Anticommutation bounds for Ising bonds with mixed axes on a polyhedron of 9 quadrilaterals

With Pauli matrices X, Y, Z on 11 sites, H is the sum of
2XᵢXⱼ on i–j = 1–4, 1–8, 3–4, 3–10, 4–5, 4–7, 5–10, 7–8, 8–9, 8–11, 9–10, 10–11
ZᵢZⱼ on i–j = 1–2, 2–3, 2–9, 5–6, 6–7, 6–11
Bound its lowest eigenvalue E₀.

Bounds, including those on the stars' eigenvalues, are rounded outwards (lower ones down, upper ones up). Percentages come from the printed bounds.

The 18 terms alone give E₀ ≥ −12×2 − 6×1 = −30. If strings P anticommute in pairs, (Σ cP)² = Σ c². Split H into such groups, and add up their minima:
  2X₁X₈ + Z₁Z₂ ≥ −√5
  2X₃X₁₀ + Z₂Z₃ ≥ −√5
  2X₅X₁₀ + Z₅Z₆ ≥ −√5
  2X₇X₈ + Z₆Z₇ ≥ −√5
  2X₉X₁₀ + Z₂Z₉ ≥ −√5
  2X₁₀X₁₁ + Z₆Z₁₁ ≥ −√5
  the 6 terms left, one by one, ≥ −12
So E₀ ≥ −6×2 − 6×√5 ≥ −25.417.

Halving some terms between two groups does better:
  2X₁X₄ + 0.5Z₁Z₂ ≥ −√4.25
  2X₁X₈ + 0.5Z₁Z₂ ≥ −√4.25
  2X₃X₄ + 0.5Z₂Z₃ ≥ −√4.25
  2X₃X₁₀ + 0.5Z₂Z₃ ≥ −√4.25
  2X₄X₅ + 0.5Z₅Z₆ ≥ −√4.25
  2X₄X₇ + 0.5Z₆Z₇ ≥ −√4.25
  2X₅X₁₀ + 0.5Z₅Z₆ ≥ −√4.25
  2X₇X₈ + 0.5Z₆Z₇ ≥ −√4.25
  2X₈X₉ + 0.5Z₂Z₉ ≥ −√4.25
  2X₈X₁₁ + 0.5Z₆Z₁₁ ≥ −√4.25
  2X₉X₁₀ + 0.5Z₂Z₉ ≥ −√4.25
  2X₁₀X₁₁ + 0.5Z₆Z₁₁ ≥ −√4.25
So E₀ ≥ −12×√4.25 ≥ −24.73864.

Or split H into stars, each with half of each of one site's bonds. Their lowest eigenvalues are at least −2.062 for {1,3,5,7,9,11}, −1.5 for {2,6} and −4 for {4,8,10}, so E₀ ≥ −27.372.

From above, take a stabilizer state with X₁X₄ = X₁X₈ = X₃X₄ = X₃X₁₀ = X₄X₅ = X₄X₇ = X₈X₉ = X₈X₁₁ = −1. Then X₅X₁₀ = X₃X₄·X₃X₁₀·X₄X₅ = −1, X₇X₈ = X₁X₄·X₁X₈·X₄X₇ = −1, X₉X₁₀ = X₁X₄·X₁X₈·X₃X₄·X₃X₁₀·X₈X₉ = −1 and X₁₀X₁₁ = X₁X₄·X₁X₈·X₃X₄·X₃X₁₀·X₈X₁₁ = −1. The other 6 terms average 0, as each anticommutes with one of these (Z₁Z₂ with X₁X₄, Z₂Z₃ with X₃X₄, Z₂Z₉ with X₈X₉, Z₅Z₆ with X₄X₅, Z₆Z₇ with X₄X₇, Z₆Z₁₁ with X₈X₁₁). So E₀ ≤ −12×2 = −24.

A Lanczos vector on 2048 states certifies E₀ ≤ −24.73863. Relative to that upper bound, the groups are <0.001% off, the stars 11% and the stabilizer state 3.0%. A moment bound minimizes ⟨H⟩ requiring only ⟨O†O⟩ ≥ 0, for O in the span of 1 and:
  the 33 single Paulis (9 moments after symmetry): no gain over −30
  the 18 terms, knowing only which anticommute (Lovász): E₀ ≥ −24.73864, <0.001% off
  the terms, with their true products (19 moments): E₀ ≥ −24.73864, <0.001% off
  + all strings on a site or bond (28 moments): E₀ ≥ −24.73864, <0.001% off
  + products of touching terms (64 moments, 0.1 s): E₀ ≥ −24.73864, <0.001% off
  + products of any two terms (164 moments, 0.9 s): E₀ ≥ −24.73864, <0.001% off

Uncertified means of each type of term:
term | Lovász | last relaxation | a ground state
XX | −0.970 | −0.970 | −0.970
ZZ | −0.243 | −0.243 | −0.243